Quantum Max Cut on a graph with 10 vertices and 18 edges, with weights

On 10 qubits, hᵢⱼ = (1 − SWAPᵢⱼ)/2 projects on a singlet. Bound the top eigenvalue λ of Σ w hᵢⱼ over the 18 edges:
w = 3 on 1–2
w = 2 on 1–4, 1–9, 3–4, 3–7, 5–6, 5–10, 6–7, 6–10, 7–8, 7–10, 8–9
w = 1 on 2–3, 2–8, 4–5, 4–6, 5–9, 9–10

Bounds are rounded outwards (lower ones down, upper ones up). Percentages come from the printed bounds, and the share of λ that the matching achieves is rounded down.

Any state's score bounds λ from below. A maximum cut, {1,3,6,8,10} | {2,4,5,7,9}, misses 4–5, 5–9, 6–10, and scores 27/2 as a product state. Singlets on the matching 1–2, 3–4, 5–10, 6–7, 8–9 leave 1/4 on the other edges, and score 11 + 20/4 = 16.

From above, a star of d edges has Σh ≤ (d+1)/2, so the positive parts of 2⟨h⟩ − 1 form a fractional matching. Its dual, yᵢ + yⱼ ≥ w with y = 2 on {1,3,8} and 1 on {2,5,6,7,10} (0 elsewhere), gives λ ≤ (31 + 11)/2 = 21.

Squares of Hermitian operators are nonnegative, and expand by h² = h and {hᵢⱼ, hᵢₖ} = (hᵢⱼ + hᵢₖ − hⱼₖ)/2. Images are under (3 8)(4 9)(6 10).
  (10 − 7h₁,₂ − 4(h₁,₄ + h₁,₉))² = 100 − 63h₁,₂ − 42(h₁,₄ + h₁,₉) − 14(h₂,₄ + h₂,₉) − 8h₄,₉, weight 13
  (10 − 3h₂,₃ − 7h₃,₄ − 4h₃,₇)² = 100 − 34.5h₂,₃ − 66.5h₃,₄ − 44h₃,₇ − 10.5h₂,₄ − 6h₂,₇ − 14h₄,₇, weight 8, 2 images
  (4 − (h₃,₇ + h₇,₈) − 2(h₆,₇ + h₇,₁₀))² = 16 − 4.5(h₃,₇ + h₇,₈) − 8(h₆,₇ + h₇,₁₀) − (h₃,₆ + h₃,₁₀ + h₆,₈ + h₈,₁₀) − 0.5h₃,₈ − 2h₆,₁₀, weight 44
  (3 − 2(h₄,₅ + h₄,₆ + h₅,₆))² = 9 − 6(h₄,₅ + h₄,₆ + h₅,₆), weight 46, 2 images
  (3 − 2(h₅,₆ + h₅,₁₀ + h₆,₁₀))² = 9 − 6(h₅,₆ + h₅,₁₀ + h₆,₁₀), weight 45
  (3 − 2(h₆,₇ + h₆,₁₀ + h₇,₁₀))² = 9 − 6(h₆,₇ + h₆,₁₀ + h₇,₁₀), weight 33
The weighted sum is ≥ 0, with constant 13×100 + 2×8×100 + 44×16 + 2×46×9 + 45×9 + 33×9 = 5134. Dropping non-edges, each coefficient of −h should reach 275w:
  1–2: 13×63 = 819, short by 6
  1–4, 1–9: 13×42 = 546, short by 4 each
  2–3, 2–8: 8×34.5 = 276
  3–4, 8–9: 8×66.5 = 532, short by 18 each
  3–7, 7–8: 8×44 + 44×4.5 = 550
  4–5, 5–9: 46×6 = 276
  4–6, 9–10: 46×6 = 276
  5–6, 5–10: 46×6 + 45×6 = 546, short by 4 each
  6–7, 7–10: 44×8 + 33×6 = 550
  6–10: 44×2 + 45×6 + 33×6 = 556
Since h ≤ 1, λ ≤ (5134 + 58)/275 = 18.88.

Diagonalization certifies 17.97288 ≤ λ ≤ 17.97289. Measured from the lower end, the stars are 17% off and these squares 5.0%. At level k of a hierarchy, a semidefinite program finds the best sum of squares of degree-k polynomials in Paulis or swaps:
  Pauli level 1 (27 moments): λ ≤ 25.0171, 39% off
  swap level 1 (357 moments): λ ≤ 18.1096, 0.76% off
  Pauli level 2 (357 moments, 0.2 s): λ ≤ 18.0207, 0.27% off
  swap level 1 plus products of two edges (1706 moments, 4 s): λ ≤ 17.97289, <0.001% off

Uncertified ⟨h⟩ at swap level 1 (in brackets, the top eigenstate), for one edge of each symmetry class: 0.81 (0.82) on 1–2, 0.55 (0.55) on 1–4, 0.55 (0.53) on 2–3, 0.81 (0.83) on 3–4, 0.54 (0.52) on 3–7, 0.20 (0.16) on 4–5, 0.50 (0.47) on 4–6, 0.72 (0.74) on 5–6, 0.64 (0.65) on 6–7, 0.06 (0.01) on 6–10. The relaxation puts 7.522 on the 21 pairs within {1,2,3,4,7,8,9}, where a total spin ≥ 1/2 allows (7 − 1)(7 + 3)/8 = 7.5. That constraint alone gives 18.0995, closing 7% of the gap.

Total spin 5 scores 0. For each lower total spin S, the top eigenvalue, and its bound from swap level 1 with ⟨hS²⟩ = S(S+1)⟨h⟩ imposed:
  S = 4, irrep [9,1], dimension 10 − 1 = 9: 5.844; bound 5.891
  S = 3, irrep [8,2], dimension 45 − 10 = 35: 10.992; bound 11.217
  S = 2, irrep [7,3], dimension 120 − 45 = 75: 14.338; bound 14.839
  S = 1, irrep [6,4], dimension 210 − 120 = 90: 16.683; bound 17.125
  S = 0, irrep [5,5], dimension 252 − 210 = 42: 17.973; bound 18.084
Only S = 0 has a bound reaching λ.

By the printed squares alone, the matching achieves 16/18.88 ≥ 84.7% of λ.